Temple and Lehmann bounds for the Haken exciton potential in two dimensions, |m| = 1

In the continuum in two dimensions, H = −½∇² + V(r) in atomic units, with V(r) = −(1 + 0.5(e^(−2r) + e^(−4r)))/r. Bound the lowest level E with |m| = 1, using N-term polynomials in r times r^(3/2) e^(−0.8r) or in r² times r^(3/2) e^(−0.125r²) as reduced radial functions. Errors are relative to the binding energy.

Bounds are rounded outwards (lower ones down, upper ones up), and Temple's parameter ρ is rounded down. Errors and the gap come from the printed numbers.

Temple's bound, E ≥ ⟨H⟩ − σ²/(ρ − ⟨H⟩) with σ² = ⟨H²⟩ − ⟨H⟩², follows from (H − E)(H − ρ) ≥ 0. It needs a ρ above ⟨H⟩ and no higher than the rest of this sector's spectrum. Interval arithmetic shows V + 0.375/r² ≥ −0.1033 − 0.009009375/sinh²(0.31r) − 0.621137545 sech²(0.31r). That Pöschl–Teller potential, a constant plus ½[α²s(s − 1)/sinh²(αr) − α²b(b + 1) sech²(αr)] with α = 0.31, s = 0.75 and b = 3.13, adds ½[−α²(b − s − 2n)²] to that constant for n nodes. It therefore has its second level at −0.1033 + ½[−(0.31·0.38)²] ≈ −0.1102, so take ρ = −0.111. For reference, node counting gives −0.2448809 < E < −0.2448808. The tables give the N-term Ritz upper bound, that state's variance and Temple bound, and Lehmann's lower bound. Brackets give errors from the middle of the node count's interval.

For u = r^(3/2) e^(−0.8r), Hu/u = 0.2/r − 0.32 − 0.5e^(−2r)/r − 0.5e^(−4r)/r. ⟨1/r⟩ = 8/15 ≈ 0.533333, ⟨e^(−2r)/r⟩ = 512/10935 ≈ 0.0468221 and ⟨e^(−4r)/r⟩ = 64/5145 ≈ 0.0124393, so ⟨H⟩ ≈ −0.242964. The square is 0.04/r² − 0.128/r + 0.1024 − 0.2e^(−2r)/r² + 0.32e^(−2r)/r + 0.05e^(−4r)/r² + 0.32e^(−4r)/r + 0.5e^(−6r)/r² + 0.25e^(−8r)/r², so ⟨H²⟩ ≈ 0.01706667 − 0.06826667 + 0.10240000 − 0.01685597 + 0.01498308 + 0.00174150 + 0.00398056 + 0.00945522 + 0.00296296 ≈ 0.06746735 and σ² ≈ 0.0084358. Temple subtracts 0.0084358/0.13196 ≈ 0.06393.
With u normalized and ru added, the matrices of 1, H and H² are S ≈ [[1, 2.5], [2.5, 7.8125]], H ≈ [[−0.242964, −0.622841], [−0.622841, −1.52406]] and G ≈ [[0.0674674, 0.181276], [0.181276, 0.581447]]. From the unrounded entries, Ritz's equation is λ² + 0.197125λ − 0.0112897 ≈ 0. Lehmann's bound, the best Temple bound in the span, is the root below ρ of det(G − ρH − λ(H − ρS)), here λ² − 0.109107λ − 0.126500 ≈ 0.
N | Ritz | its σ² | its Temple bound | Lehmann
1 | −0.2429 (0.81%) | 0.00844 | −0.307 (25%) | −0.307 (25%)
2 | −0.2434 (0.60%) | 0.00903 | −0.312 (27%) | −0.306 (25%)
3 | −0.24441 (0.19%) | 0.00539 | −0.285 (16%) | −0.263 (7.4%)
4 | −0.24464 (0.098%) | 0.00354 | −0.272 (11%) | −0.258 (5.4%)
6 | −0.244824 (0.023%) | 0.00134 | −0.2549 (4.1%) | −0.2489 (1.6%)
8 | −0.244865 (0.0065%) | 0.000495 | −0.2486 (1.5%) | −0.2462 (0.54%)
At N = 8 (0.1 s), the Ritz state's innermost 1% of probability carries 92% of σ², and its outermost 1% carries under 1%. The node count's ρ = −0.085 would take Lehmann's bound to −0.24568 (0.33%).

For u = r^(3/2) e^(−0.125r²), Hu/u = −1/r + 0.5 − 0.03125r² − 0.5e^(−2r)/r − 0.5e^(−4r)/r. ⟨1/r⟩ = √π/4 ≈ 0.443113, ⟨r²⟩ = 8, ⟨e^(−2r)/r⟩ ≈ 0.0185234 and ⟨e^(−4r)/r⟩ ≈ 0.00330803, so ⟨H⟩ ≈ −0.204029. The square is 1/r² − 1/r + 0.25 + 0.0625r − 0.03125r² + 0.0009765625r⁴ + e^(−2r)/r² − 0.5e^(−2r)/r + 0.03125r e^(−2r) + 1.25e^(−4r)/r² − 0.5e^(−4r)/r + 0.03125r e^(−4r) + 0.5e^(−6r)/r² + 0.25e^(−8r)/r², so ⟨H²⟩ ≈ 0.250000 − 0.443113 + 0.250000 + 0.166168 − 0.250000 + 0.093750 + 0.023661 − 0.009262 + 0.000904 + 0.008968 − 0.001654 + 0.000062 + 0.001668 + 0.000477 ≈ 0.09163 and σ² ≈ 0.05000. Temple subtracts 0.05000/0.09303 ≈ 0.5375.
Adding r²u gives S ≈ [[1, 8], [8, 96]], H ≈ [[−0.204029, −1.67413], [−1.67413, −10.6354]] and G ≈ [[0.0916296, 0.493277], [0.493277, 5.45292]]. From the unrounded entries, Ritz's equation is λ² + 0.107379λ − 0.0197743 ≈ 0. Lehmann's is λ² + 0.140909λ − 0.322939 ≈ 0.
N | Ritz | its σ² | its Temple bound | Lehmann
1 | −0.204 (17%) | 0.0500 | −0.742 (203%) | −0.742 (203%)
2 | −0.2042 (17%) | 0.04785 | −0.718 (193%) | −0.644 (163%)
3 | −0.2264 (7.5%) | 0.0455 | −0.621 (154%) | −0.475 (94%)
4 | −0.227 (7.3%) | 0.0479 | −0.640 (161%) | −0.454 (85%)
6 | −0.2336 (4.6%) | 0.0491 | −0.635 (159%) | −0.401 (64%)
8 | −0.2367 (3.3%) | 0.0494 | −0.630 (157%) | −0.376 (54%)
At N = 8 (2.1 s), the Ritz state's innermost 1% of probability carries 81% of σ², and its outermost 1% carries 1%.

With ρ = −0.111, the tables give at best −0.2462 ≤ E ≤ −0.244865, a gap of 0.55%.